Heat-bath dynamics of the 4-state Potts chain

Each site of an infinite chain has one of the colours a, b, c, d. A configuration's weight has a factor 1/4 for each pair of equal neighbours and 4 for each a. At rate 1 each site is redrawn given all the others. Bound the generator's gap Δ in equilibrium.

All bounds are rounded outwards (lower ones down, upper ones up). The percentage width comes from the printed bounds, as does the percentage after “at least”, which is rounded down.

Minus the generator is H = Σhᵢ, with projectors hᵢ = 1 − (conditional average over site i). In each context, with a dot for that site, the odds of a:b:c:d are
1:4:4:4 in a·a
4:1:4:4 in a·b b·a
4:4:1:4 in a·c c·a
4:4:4:1 in a·d d·a
64:1:16:16 in b·b
16:1:1:4 in b·c c·b
16:1:4:1 in b·d d·b
64:16:1:16 in c·c
16:4:1:1 in c·d d·c
64:16:16:1 in d·d

Path coupling gives Δ ≥ κ if a one-site difference between two copies always heals faster, by κ, than it spreads. The difference heals at rate 1, and spreads at the total variation by which it shifts a neighbour's law. When the site beyond is a, b, c, d, that is:
difference | either side | worst total
a/b | 3/13, 444/1261, 60/143, 60/143 | 120/143
a/c | 3/13, 60/143, 444/1261, 60/143 | 120/143
a/d | 3/13, 60/143, 60/143, 444/1261 | 120/143
b/c | 3/13, 255/2134, 255/2134, 3/22 | 6/13
b/d | 3/13, 255/2134, 3/22, 255/2134 | 6/13
c/d | 3/13, 3/22, 255/2134, 255/2134 | 6/13
So κ = 1 − 120/143 = 23/143.

H² is H plus anticommutators, and only nearby ones can be negative. They obey {hᵢ,hⱼ} ≥ −c(hᵢ + hⱼ), with c the largest canonical correlation below 1 between the two sites, given the rest. The leading cases, one for each nonzero value:
context | joint weights | c²
a··a | [[1,4,4,4], [4,1,4,4], [4,4,1,4], [4,4,4,1]] | 9/169
a··b | [[16,4,16,16], [64,1,16,16], [64,4,4,16], [64,4,16,4]] | (286x − 9)(360646x² − 37845x + 324) = 0, x = 0.0955
b··b | [[256,64,256,256], [64,1,16,16], [256,16,16,64], [256,16,64,16]] | 0.171
b··c | [[64,64,16,64], [16,1,1,4], [64,16,1,16], [64,16,4,4]] | 0.155
So c ≤ 0.414: H² ≥ (1 − 2c)H gives Δ ≥ 0.172.

The transfer matrix on a, b, c, d is [[4,4,4,4], [16,1,4,4], [16,4,1,4], [16,4,4,1]]/4. From (4x + 3)²(4x² − 13x − 39) = 0 its top eigenvalue is (13 + √793)/8, with left vector (1, 0.3454, 0.3454, 0.3454) and right (1, 1.382, 1.382, 1.382). Unrounded, these give P(aa) = 0.0799, P(ab) = 0.110, P(ac) = 0.110, P(ad) = 0.110, P(ba) = 0.110, P(bb) = 0.00954, P(bc) = 0.0381, P(bd) = 0.0381, P(ca) = 0.110, P(cb) = 0.0381, P(cc) = 0.00954, P(cd) = 0.0381, P(da) = 0.110, P(db) = 0.0381, P(dc) = 0.0381, P(dd) = 0.00954, which add up to 1 before rounding.

Upper bounds. A test function Σₓe^(ikx)uₓ gives Δ ≤ f/S, its Dirichlet form over its variance, per site. Below, [w] is 1 where the string w occurs and 0 elsewhere. For u = [ab] at k = π, f sums probability × rate × |change|² over one direction of each move that contributes: a(b→a)a 0.0621 × 1/13 × 1; a(b→a)b 0.00537 × 4/13 × 4; a(b→a)c 0.0215 × 4/13 × 1; a(b→a)d 0.0215 × 4/13 × 1; a(c→a)b 0.0215 × 4/13 × 1; a(c→b)a 0.0621 × 4/13 × 1; a(c→b)b 0.0215 × 1/13 × 1; a(c→b)c 0.00537 × 4/13 × 1; a(c→b)d 0.0215 × 4/13 × 1; a(d→a)b 0.0215 × 4/13 × 1; a(d→b)a 0.0621 × 4/13 × 1; a(d→b)b 0.0215 × 1/13 × 1; a(d→b)c 0.0215 × 4/13 × 1; a(d→b)d 0.00537 × 4/13 × 1; b(b→a)b 0.000463 × 64/97 × 1; b(c→a)b 0.00741 × 64/97 × 1; b(d→a)b 0.00741 × 64/97 × 1; c(b→a)b 0.00185 × 8/11 × 1; c(c→a)b 0.00185 × 8/11 × 1; c(d→a)b 0.00741 × 8/11 × 1; d(b→a)b 0.00185 × 8/11 × 1; d(c→a)b 0.00741 × 8/11 × 1; d(d→a)b 0.00185 × 8/11 × 1. S is the Fourier sum of the covariances at all distances, and both come from unrounded values. The best few distinct bounds from each length of string, with k the best multiple of π/2 or π/3 for each u:
u | mean | covariance at distance 0, 1, … | k | S | f | Δ ≤
[a] | 0.411 | 0.242, −0.0892, 0.0328 | π | 0.524 | 0.182 | 0.348
[b] | 0.196 | 0.158, −0.0290, 0.00643 | π | 0.2338 | 0.1444 | 0.618
[a] − [b] | 0.215 | 0.561, −0.178, 0.0612 | π | 1.108 | 0.4482 | 0.405
[b] − [c] | 0 | 0.393, −0.0572, 0.00834 | π | 0.526 | 0.372 | 0.708
[aa] | 0.0799 | 0.0735, 0.00915, −0.00337 | 2π/3 | 0.07040 | 0.1035 | 1.48
[ab] | 0.110 | 0.0982, −0.0122, 0.00449 | π | 0.1368 | 0.1221 | 0.893
Optimizing u on 2, 3, 4 sites (12, 48, 192 parameters, 0.2 s) gives Δ ≤ 0.3476, 0.3458, 0.3457 at k = π.

Lower bounds. Let εₘ be the least nonzero level of m consecutive terms with the worst fixed boundary. Terms more than 1 apart commute, so their products are ≥ 0, and ‖h‖ ≤ 1. Squaring the block and adding its translates, as Knabe did, then gives Δ ≥ (mεₘ − 1)/(m − 1). Gosset and Mozgunov's weights j(m + 1 − j) on the terms give (25/21)(ε₄ − 1/5) at m = 4. A semidefinite program also finds a γ for which H² − γH splits into positive m-term pieces and positive distant products, so Δ ≥ γ.
m | largest matrix | εₘ ≥ | that boundary | Knabe | Gosset–Mozgunov | unknowns in the program | γ | seconds
2 | 16 | 0.5860 | b…b | 0.172 | 0.172 | 96 | 0.310 | 0.1
3 | 64 | 0.5025 | b…c | 0.253 | 9/32 | 1920 | 0.3424 | 3
4 | 256 | 0.4498 | b…b | 0.2664 | 0.297 | – | not run | 0.6

So 0.3424 ≤ Δ ≤ 0.3457, a width of 0.95% of the upper bound. The level ε₄ exceeds Δ by at least 30%.